Twelve spin-polarized electrons on Haldane's sphere at 2l = 32 with V₃ repulsion

N = 12 spin-polarized electrons share the 33 orbitals of one Landau level on a sphere, a finite shell with l = 16. That is one flux quantum below the value 2l = 3 N − 3 of Laughlin's ν = 1/3 state. With n_m the number of pairs of angular momentum 2l − m (m odd), and Haldane's pseudopotentials V_m as coefficients,
H = n₃.
Bound the ground-state energy E.

Bounds are rounded outwards (lower ones down, upper ones up). Gaps come from the printed numbers.

The 16 numbers n_m ≥ 0 sum to 66. Spread evenly over the pair states they give 7.38, the mean energy of all 3.5×10⁸ states. The occupations 110000000001111001111000000000011 of the L_z orbitals give E ≤ 3.51. An unrestricted determinant (0.2 s) gives E ≤ 2.73. Gaps to the best upper bound are given as shares of the 4.65 gained below that mean.

Minimizing ⟨H⟩ over mean n_m, under conditions that every state obeys, bounds E from below. The rank-k density multipole has the square G_k = 12 + 2 Σ R_k(m) n_m ≥ 0, where the 6j symbol in R_k(m) = 33(−1)^m{16 16 32−m; 16 16 k} makes it a polynomial in x = (32 − m)(33 − m)/544 − 1: R₁ = x, R₂ = (1632 x² + 3 x − 544)/1085.
The G_k with k ≤ 16 leave the bound at the trivial 0. So does the full linear program, which leaves a gap of 59%.

For cubic O, O†O + OO† has no three-body part, so it constrains the n_m too. Its positivity for O = a†a†a† (T1: 43 blocks up to 6×6, 0.1 s) leaves the bound as it is. Adding O = a†a†a (T2: 47 blocks up to 16×16, 0.3 s) leaves the bound as it is. In all, 0.00 ≤ E ≤ 2.73. The lower bound doesn't even rule out a zero-energy state.

The mean n_m for m ≤ 19 at each optimum, and the structure factor from all the unrounded n_m (uncertified):
m | x | spread evenly | linear program | best trial
1 | 0.82 | 7.88 | 8.80 | 6.41
3 | 0.60 | 7.38 | 0 | 2.73
5 | 0.39 | 6.88 | 13.53 | 6.54
7 | 0.19 | 6.38 | 12.15 | 8.67
9 | 0.01 | 5.88 | 1.63 | 9.38
11 | −0.15 | 5.38 | 1.04 | 8.01
13 | −0.30 | 4.88 | 1.41 | 5.55
15 | −0.44 | 4.38 | 0 | 3.74
17 | −0.56 | 3.88 | 4.49 | 2.11
19 | −0.67 | 3.38 | 3.60 | 1.32
G_k/12 for k = 1, …, 12, linear program: 0, 1.50, 0, 0, 2.95, 0, 0, 0, 0, 1.40, 1.04, 0.96.
Best trial: 0.06, 0.16, 0.26, 2.15, 0.43, 0.51, 0.54, 0.61, 0.68, 0.80, 0.81, 0.95.

Adding ⟨H⟩ ≤ 2.73 and extremizing each quantity proves that every ground state has 3.40 ≤ ⟨n₁⟩ ≤ 10.03, 1.58 ≤ ⟨G₄⟩ ≤ 32.03 and G₁ ≤ 15.7. As L(L + 1) = 272 G₁, its angular momentum is L ≤ 64, out of a possible 126.